The monomer–dimer gas on a two-dimensional net with coordination 4 and 6

The infinite net has sites A, B, C and D in each cell (r₁,r₂). The bonds are A–B, A–B(−1,0), A–C, A–C(0,−1), A–D, A–D(−1,−1), B–C(1,0), B–D, C–D and their translates, where a bare letter means cell 0. Dimers cover bonds, no two sharing a site, with activity z = 2. Bound the pressure p = lim (ln Z)/N per site.

Bounds are rounded outwards (lower ones down, upper ones up). Gaps and percentages come from the printed numbers.

By Heilmann–Lieb the matching polynomial's roots are real, with squares x ≤ 4(6 − 1) = 20. So p is the mean of g(x) = ½ ln(1 + 2x), whose derivatives alternate in sign. By Godsil, ⟨xᵏ⟩ counts closed walks of length 2k on the tree of self-avoiding paths.

From A, the paths of 1, 2, … steps number 6, 18, 60, 198, 616, and the closed walks of 2, 4, … steps 6, 6² + 6×3 = 54, 6³ + 2×6×18 + 6×3² + 60 = 546, then 5880 and 65944.
From B, the paths of 1, 2, … steps number 4, 16, 52, 166, 536, and the closed walks of 2, 4, … steps 4, 4² + 2×5 + 2×3 = 32, 4³ + 2×4×16 + 2×5² + 2×3² + 52 = 312, then 3314 and 36914.
From C or D, the paths of 1, 2, … steps number 4, 16, 52, 166, 544, and the closed walks of 2, 4, … steps 4, 4² + 2×5 + 2×3 = 32, 4³ + 2×4×16 + 2×5² + 2×3² + 52 = 312, then 3314 and 36920.
With three rings of 3 bonds per cell, the mean first departs from that on the tree of all non-reversing paths at k = 3: 375 − 6×3/4 = 741/2.

For k = 0, 1, …, the moments mₖ = ⟨xᵏ⟩ begin 1, 9/2, 75/2, 741/2, 7911/2, 88349/2, 1016595/2, 11950465/2. The means of (20 − x)xᵏ begin 31/2, 105/2, 759/2, 6909/2, 69871/2, 750385/2.

A Gauss, Radau or Lobatto rule replaces the spectrum by a few weighted nodes with the same moments up to order K, fixing none, one or both ends of x's range as nodes. The others are the roots of a polynomial that is orthogonal under the weight which vanishes at those ends. The rule integrates a Hermite interpolant of g, whose remainder has one sign, so rules with a node at 0 give lower bounds and the others upper bounds.
K = 1: Lobatto gives (31/40) g(0) + (9/40) g(20), so p ≥ 0.417.
   Gauss gives g(9/2), so p ≤ 1.152.
K = 2: Radau gives (23/50) g(0) + (27/50) g(25/3), so p ≥ 0.775.
   Radau gives (961/1030) g(105/31) + (69/1030) g(20) ≈ 0.9567 + 0.1244, so p ≤ 1.082.
K = 3: Lobatto gives (521/1265) g(0) + 0.56868 g(253/35) + (29/1490) g(20) ≈ 0 + 0.7785 + 0.0361, so p ≥ 0.814.
   Gauss, from the roots of 23x² − 269x + 348, gives 0.65434 g(1.4813) + 0.3457 g(10.21) ≈ 0.4505 + 0.5297, so p ≤ 0.981.
K = 4: Radau, from the roots of 29x² − 434x + 1229, gives (727/2458) g(0) + 0.45641 g(3.7933) + 0.24782 g(11.172) ≈ 0 + 0.491 + 0.390, so p ≥ 0.881.
   Radau, from the roots of 1042x² − 11207x + 12447, gives 0.6133 g(1.258) + 0.3814 g(9.498) + 0.005317 g(20) ≈ 0.386 + 0.571 + 0.010, so p ≤ 0.967.
K = 5: Lobatto, from the roots of 12447x² − 174377x + 441484, gives 0.2732 g(0) + 0.4455 g(3.317) + 0.2798 g(10.69) + 0.001530 g(20) ≈ 0 + 0.4528 + 0.4348 + 0.0028, so p ≥ 0.890.
   Gauss, from the roots of 2181x³ − 40459x² + 183880x − 118308, gives 0.4885 g(0.7677) + 0.3287 g(5.993) + 0.18276 g(11.790) ≈ 0.2272 + 0.4214 + 0.2926, so p ≤ 0.942.
K = 6: Radau, from the roots of 29577x³ − 645306x² + 3939798x − 5699639, gives 0.21251 g(0) + 0.38423 g(2.0987) + 0.26243 g(7.538) + 0.14083 g(12.18) ≈ 0 + 0.3166 + 0.3644 + 0.2277, so p ≥ 0.908.
   Radau, from the roots of 3617769x³ − 63639897x² + 267670271x − 154769763, gives 0.4636 g(0.6856) + 0.3273 g(5.444) + 0.2087 g(11.46) + 0.0004184 g(20) ≈ 0.2001 + 0.4051 + 0.3313 + 0.0008, so p ≤ 0.938.

Gaps are relative to the last row's midpoint, p ≈ 0.921, and some odd K are skipped.
K | p ≥ | p ≤ | gap/p
6 | 0.908 | 0.938 | 3.3%
7 | 0.911 | 0.929 | 2.0%
8 | 0.916 | 0.928 | 1.3%
10 | 0.9194 | 0.9235 | 0.45%
12 | 0.9205 | 0.9221 | 0.17%
13 | 0.92064 | 0.92163 | 0.11%
These rules and 13 exact moments took 1 s. The Mayer series begins 9/2 − 75/2 + 494 − 7911 ≈ −7450, with growing terms. Over a range of z, K = 8 gives:
z | p ≥ | p ≤
1/2 | 0.48139 | 0.48177
1 | 0.6830 | 0.6857
2 | 0.916 | 0.928
4 | 1.173 | 1.203
8 | 1.444 | 1.504
20 | 1.814 | 1.931

The covered share of the sites is ρ = ⟨zx/(1 + zx)⟩. Its derivatives in x alternate too, and the rules without the top node are Padé approximants. These are the first few.
ρ ≤ 9z/(2 + 9z) = 0.9000
ρ ≥ 27z/(6 + 50z) ≥ 0.5094
ρ ≤ (207z + 696z²)/(46 + 538z + 696z²) ≤ 0.8188
ρ ≥ (261z + 1731z²)/(58 + 868z + 2458z²) ≥ 0.6404
ρ ≤ (19629z + 200556z² + 236616z³)/(4362 + 80918z + 367760z² + 236616z³) ≤ 0.7746
K = 13 gives 0.7248 ≤ ρ ≤ 0.7302. The Bethe approximation, which ignores rings, gives p ≈ 0.9247, and that lies 0.33% of p above the upper bound.